A ground-state mean from energy bounds: an Ising model with transverse fields on some sites on a graph of six sites and eight bonds

Each site has a spin ½ with Pauli matrices X, Y, Z, and a string is a product of these. Enclose ⟨O⟩ in any ground state, for
  (a) H = −Z₁Z₂ + 3Z₁Z₃ + 3Z₂Z₄ − 3Z₃Z₅ − 3Z₃Z₆ − 3Z₄Z₅ − 3Z₄Z₆ − Z₅Z₆ − 2X₂ − 4X₅ − 2X₆
    O = Z₁Z₂ − Z₁Z₃ − Z₂Z₄ + Z₃Z₅ + Z₃Z₆ + Z₄Z₅ + Z₄Z₆ + Z₅Z₆
  (b) H = −Z₁Z₂ − Z₁Z₃ − Z₂Z₄ − Z₃Z₅ − Z₃Z₆ − Z₄Z₅ − Z₄Z₆ − Z₅Z₆ − 3X₃ − X₅
    O = X₅

Bounds are rounded outwards (lower ones down, upper ones up). Percentages come from the rounded numbers as printed.

(a) For an upper bound, take these blocks side by side (unnormalized, with Z = 1 on ↑):
  |↓↑⟩ + 4|↓↓⟩ on sites 1 and 2, with ⟨Z₁⟩ = −1, ⟨X₂⟩ = 8/17, ⟨Z₂⟩ = −15/17, ⟨Z₁Z₂⟩ = 15/17
  6|↑↑⟩ + |↑↓⟩ on sites 3 and 6, with ⟨Z₃⟩ = 1, ⟨X₆⟩ = 12/37, ⟨Z₆⟩ = ⟨Z₃Z₆⟩ = 35/37
  4|↑↑⟩ + |↑↓⟩ on sites 4 and 5, with ⟨Z₄⟩ = 1, ⟨X₅⟩ = 8/17, ⟨Z₅⟩ = ⟨Z₄Z₅⟩ = 15/17
A term's mean is the product of its parts' means in the blocks. This gives ⟨H⟩ = −15/17 + 3·(−1) + 3·(−15/17) − 3·(15/17) − 3·(35/37) − 3·(15/17) − 3·(35/37) − (15/17)·(35/37) − 2·(8/17) − 4·(8/17) − 2·(12/37) ≤ −21.8060.

If K = H + λO has ⟨K⟩ ≥ L in every state, then in a ground state λ⟨O⟩ is at least L minus the trial energy.

For λ = 1/2, K = −(1/2)Z₁Z₂ + (5/2)Z₁Z₃ + (5/2)Z₂Z₄ − (5/2)Z₃Z₅ − (5/2)Z₃Z₆ − (5/2)Z₄Z₅ − (5/2)Z₄Z₆ − (1/2)Z₅Z₆ − 2X₂ − 4X₅ − 2X₆. On any set of mutually anticommuting strings P, Σ⟨P⟩² ≤ 1, because the operator Σ⟨P⟩P has the mean Σ⟨P⟩² and squares to that same number. These inequalities can be added with weights. The weighted sets
  1 × {Z₁Z₂, X₂}
  4 × {Z₁Z₃}
  5 × {Z₂Z₄, X₂}
  5 × {Z₃Z₅, X₅}
  5 × {Z₄Z₅, X₅}
  4 × {Z₃Z₆, X₆}
  4 × {Z₄Z₆, X₆}
  1 × {Z₅Z₆, X₅}
add up to ⟨Z₁Z₂⟩² + 4⟨Z₁Z₃⟩² + 5⟨Z₂Z₄⟩² + 5⟨Z₃Z₅⟩² + 4⟨Z₃Z₆⟩² + 5⟨Z₄Z₅⟩² + 4⟨Z₄Z₆⟩² + ⟨Z₅Z₆⟩² + 6⟨X₂⟩² + 11⟨X₅⟩² + 8⟨X₆⟩² ≤ 29. By Cauchy–Schwarz, with each squared coupling divided by its coefficient in that sum,
  ⟨K⟩² ≤ 29·((1/4)/1 + (25/4)/4 + (25/4)/5 + (25/4)/5 + (25/4)/4 + (25/4)/5 + (25/4)/4 + (1/4)/1 + 4/6 + 16/11 + 4/8) = 176987/528,
so ⟨O⟩ ≥ (−√(176987/528) + 21.806)/(1/2) ≥ 6.994.

For λ = −1, K = −2Z₁Z₂ + 4Z₁Z₃ + 4Z₂Z₄ − 4Z₃Z₅ − 4Z₃Z₆ − 4Z₄Z₅ − 4Z₄Z₆ − 2Z₅Z₆ − 2X₂ − 4X₅ − 2X₆. The weighted sets
  1 × {Z₁Z₂, X₂}
  2 × {Z₁Z₃}
  2 × {Z₂Z₄, X₂}
  2 × {Z₃Z₅, X₅}
  2 × {Z₄Z₅, X₅}
  2 × {Z₃Z₆, X₆}
  2 × {Z₄Z₆, X₆}
  1 × {Z₅Z₆, X₅}
add up to ⟨Z₁Z₂⟩² + 2⟨Z₁Z₃⟩² + 2⟨Z₂Z₄⟩² + 2⟨Z₃Z₅⟩² + 2⟨Z₃Z₆⟩² + 2⟨Z₄Z₅⟩² + 2⟨Z₄Z₆⟩² + ⟨Z₅Z₆⟩² + 3⟨X₂⟩² + 5⟨X₅⟩² + 4⟨X₆⟩² ≤ 14. By Cauchy–Schwarz,
  ⟨K⟩² ≤ 14·(4 + 16/2 + 16/2 + 16/2 + 16/2 + 16/2 + 16/2 + 4 + 4/3 + 16/5 + 4/4) = 12922/15,
so ⟨O⟩ ≤ (√(12922/15) − 21.806) ≤ 7.545.

Hence 6.994 ≤ ⟨O⟩ ≤ 7.545, which is 3.4% of [−8, 8]. Numerically (uncertified) ⟨O⟩ ≈ 7.276.

(b) For an upper bound, take these blocks side by side:
  5|↑↑↑⟩ + 2|↑↑↓⟩ on sites 1, 2 and 3, with ⟨Z₂⟩ = ⟨Z₁Z₂⟩ = 1, ⟨X₃⟩ = 20/29, ⟨Z₃⟩ = ⟨Z₁Z₃⟩ = 21/29
  5|↑↑↑⟩ + |↑↓↑⟩ on sites 4, 5 and 6, with ⟨Z₄⟩ = ⟨Z₆⟩ = ⟨Z₄Z₆⟩ = 1, ⟨X₅⟩ = 5/13, ⟨Z₅⟩ = ⟨Z₄Z₅⟩ = ⟨Z₅Z₆⟩ = 12/13
This gives ⟨H⟩ = −1 − 21/29 − 1 − (21/29)·(12/13) − 21/29 − 12/13 − 1 − 12/13 − 3·(20/29) − 5/13 = −3550/377 ≤ −9.4164.

For λ = 1/2, K = −Z₁Z₂ − Z₁Z₃ − Z₂Z₄ − Z₃Z₅ − Z₃Z₆ − Z₄Z₅ − Z₄Z₆ − Z₅Z₆ − 3X₃ − (1/2)X₅. The weighted sets
  2 × {Z₁Z₂}
  3 × {Z₁Z₃, X₃}
  2 × {Z₂Z₄}
  3 × {Z₃Z₅, X₃}
  2 × {Z₄Z₅, X₅}
  3 × {Z₃Z₆, X₃}
  2 × {Z₄Z₆}
  2 × {Z₅Z₆, X₅}
add up to 2⟨Z₁Z₂⟩² + 3⟨Z₁Z₃⟩² + 2⟨Z₂Z₄⟩² + 3⟨Z₃Z₅⟩² + 3⟨Z₃Z₆⟩² + 2⟨Z₄Z₅⟩² + 2⟨Z₄Z₆⟩² + 2⟨Z₅Z₆⟩² + 9⟨X₃⟩² + 4⟨X₅⟩² ≤ 19. By Cauchy–Schwarz,
  ⟨K⟩² ≤ 19·(1/2 + 1/3 + 1/2 + 1/3 + 1/3 + 1/2 + 1/2 + 1/2 + 9/9 + (1/4)/4) = 1387/16,
so ⟨O⟩ ≥ (−√(1387/16) + 9.4164)/(1/2) ≥ 0.211.

For λ = −1, K = −Z₁Z₂ − Z₁Z₃ − Z₂Z₄ − Z₃Z₅ − Z₃Z₆ − Z₄Z₅ − Z₄Z₆ − Z₅Z₆ − 3X₃ − 2X₅. The weighted sets
  2 × {Z₁Z₂}
  3 × {Z₁Z₃, X₃}
  2 × {Z₂Z₄}
  3 × {Z₃Z₅, X₃}
  3 × {Z₄Z₅, X₅}
  3 × {Z₃Z₆, X₃}
  2 × {Z₄Z₆}
  3 × {Z₅Z₆, X₅}
add up to 2⟨Z₁Z₂⟩² + 3⟨Z₁Z₃⟩² + 2⟨Z₂Z₄⟩² + 3⟨Z₃Z₅⟩² + 3⟨Z₃Z₆⟩² + 3⟨Z₄Z₅⟩² + 2⟨Z₄Z₆⟩² + 3⟨Z₅Z₆⟩² + 9⟨X₃⟩² + 6⟨X₅⟩² ≤ 21. By Cauchy–Schwarz,
  ⟨K⟩² ≤ 21·(1/2 + 1/3 + 1/2 + 1/3 + 1/3 + 1/3 + 1/2 + 1/3 + 9/9 + 4/6) = 203/2,
so ⟨O⟩ ≤ (√(203/2) − 9.4164) ≤ 0.659.

Hence 0.211 ≤ ⟨O⟩ ≤ 0.659, which is 22% of [−1, 1]. Numerically ⟨O⟩ ≈ 0.357.